Six neutrons in the 0h11/2 shell with a schematic force: bounds on the lowest I = 10 level

Six neutrons occupy one j = 11/2 orbit, a finite basis of 12 states. In MeV,
H = −2 n₀ − 3 n₂ − n₄ − 2 n₆ + 3 n₈ + 3 n₁₀,
where n_J counts the pairs of angular momentum J = 0, 2, …, 10. Bound E, the lowest of the five levels with total spin I = 10.

Bounds are rounded outwards (lower ones down, upper ones up), and the certificate's collected terms down. Gaps and percentages come from the printed numbers.

⟨H⟩ depends only on the mean n_J ≥ 0, so minimizing it under any conditions that every state obeys bounds E from below. There are 6·5/2 = 15 pairs, so E ≥ 15·(−3) = −45. Written as a sum over pairs, I² fixes X = 6 n₂ + 20 n₄ + 42 n₆ + 72 n₈ + 110 n₁₀ at I(I + 1) + 6·4·j(j + 1) = 110 + 858 = 968. These sum rules give −5.15, at n₆ = 341/34 and n₁₀ = 169/34.

The square of the rank-k multipole operator (k = 2, …, 11) can't be negative. Recoupled into pairs, it is G_k = 6 + 2 Σ R_k(J) n_J ≥ 0, with R_k(J) = −12{11/2 11/2 J; 11/2 11/2 k} (a 6j symbol). With v particles unpaired (the seniority), the quasi-spin Casimir gives n₀ = (6 − v)(8 − v)/24. The levels divide into 1 with v = 2, 2 with v = 4 and 2 with v = 6, so n₀ ≤ 1.

Of these 11 inequalities the minimum violates three. Each step imposes the violated one that raises the bound most. Bounds come from the unrounded minima.
1. G₅ = 6 − (14586 n₀ − 102 n₂ − 5695 n₄ + 4953 n₆ − 2445 n₈ + 4851 n₁₀)/7293 is −70/17 there. Imposing G₅ ≥ 0 gives E ≥ 2.21, at n₄ ≈ 2.81, n₆ ≈ 6.31 and n₁₀ ≈ 5.88. In its place, G₉ (which was −1.8) would give −3.66 and G₄ (which was −0.51) would give −4.23.
2. G₄ = 6 + (6006 n₀ + 1614 n₂ − 2593 n₄ − 525 n₆ + 2373 n₈ − 2871 n₁₀)/3003 is −3.15 there. Imposing G₄ ≥ 0 gives E ≥ 3.80, at n₄ ≈ 1.70, n₆ ≈ 6.88, n₈ ≈ 1.61 and n₁₀ ≈ 4.81.
Now all 11 hold. For a certificate, subtract the conditions with rounded multipliers, collect terms, and give all 15 pairs the lowest coefficient:
H ≥ H − 2.113 G₅ − 0.5067 G₄ − 0.07892 (X − 968)
≥ 60.6763 + 1.2126 n₀ − 3.7755 n₂ − 3.7909 n₄ − 3.7911 n₆ − 3.7911 n₈ − 3.7913 n₁₀
≥ 60.6763 − 15·3.7913 ≥ 3.80.
Leaving out one group at a time, the linear program falls to −4.23 without the odd-rank G_k and to 2.21 without the even-rank G_k, and can spare seniority.

Trial states in this sector bound E from above. The one of seniority 2, with n_J ≈ 1.00, 1.08, 1.52, 2.65, 3.75, 5.00, gives E ≤ 14.18. One of greatest G₂, with n_J ≈ 0.66, 1.00, 2.70, 2.26, 2.85, 5.53, gives E ≤ 13.59. The best I = 10 vector in 18 determinants (7 ms), with n_J ≈ 0.33, 1.17, 1.34, 3.98, 3.48, 4.70, gives E ≤ 11.04. The best vector's excess of 7.24 MeV over 3.80 comes from the certificate's terms (multiplier times value in the unrounded state), led by 2.113·1.73 for G₅ (50%), 0.5067·3.70 for G₄ (26%) and 5.0039·0.333 for n₀ (23%). The other 1% is rounding and smaller terms.

For O of the form a†a†a† (T1) or a†a†a (T2), the three-body terms of O†O + OO† ≥ 0 cancel, which leaves 28 matrix conditions on the n_J, of size ≤ 6. Step 2 violates twelve, above all T2 at rank 7/2. That one implies −132 n₀ + 189 n₂ + 120 n₄ − 67 n₆ + 48 n₈ − 29 n₁₀ ≥ 0, where step 2 has −319, and this cut alone gives 3.83. With all 28, a minimum (uncertified) has n_J ≈ 0.003, 1.18, 1.38, 5.01, 2.49, 4.94.
conditions | E ≥ | gap | time
sum rules | −5.15 | 531% | <1 ms
linear program | 3.80 | 237% | <1 ms
+ T1 | 7.33 | 122% | 20 ms
+ T2 | 7.36 | 121% | 40 ms
Gaps to the upper bound are shares of the 3.05 MeV of binding below 14.09, the mean energy of all states. So 7.36 ≤ E ≤ 11.04 MeV, with the lower bound from the T2 row, whose own certificate isn't printed.

Adding ⟨H⟩ ≤ 11.04 and extremizing each n_J encloses its mean in the true lowest state.
J | linear program | + T1, T2
0 | 0.00 to 1.00 | 0.00 to 0.76
2 | 0.00 to 3.51 | 0.42 to 2.49
4 | 0.00 to 3.38 | 1.04 to 2.66
6 | 1.57 to 7.12 | 2.44 to 5.09
8 | 0.33 to 4.90 | 2.43 to 3.97
10 | 3.52 to 6.90 | 4.13 to 5.65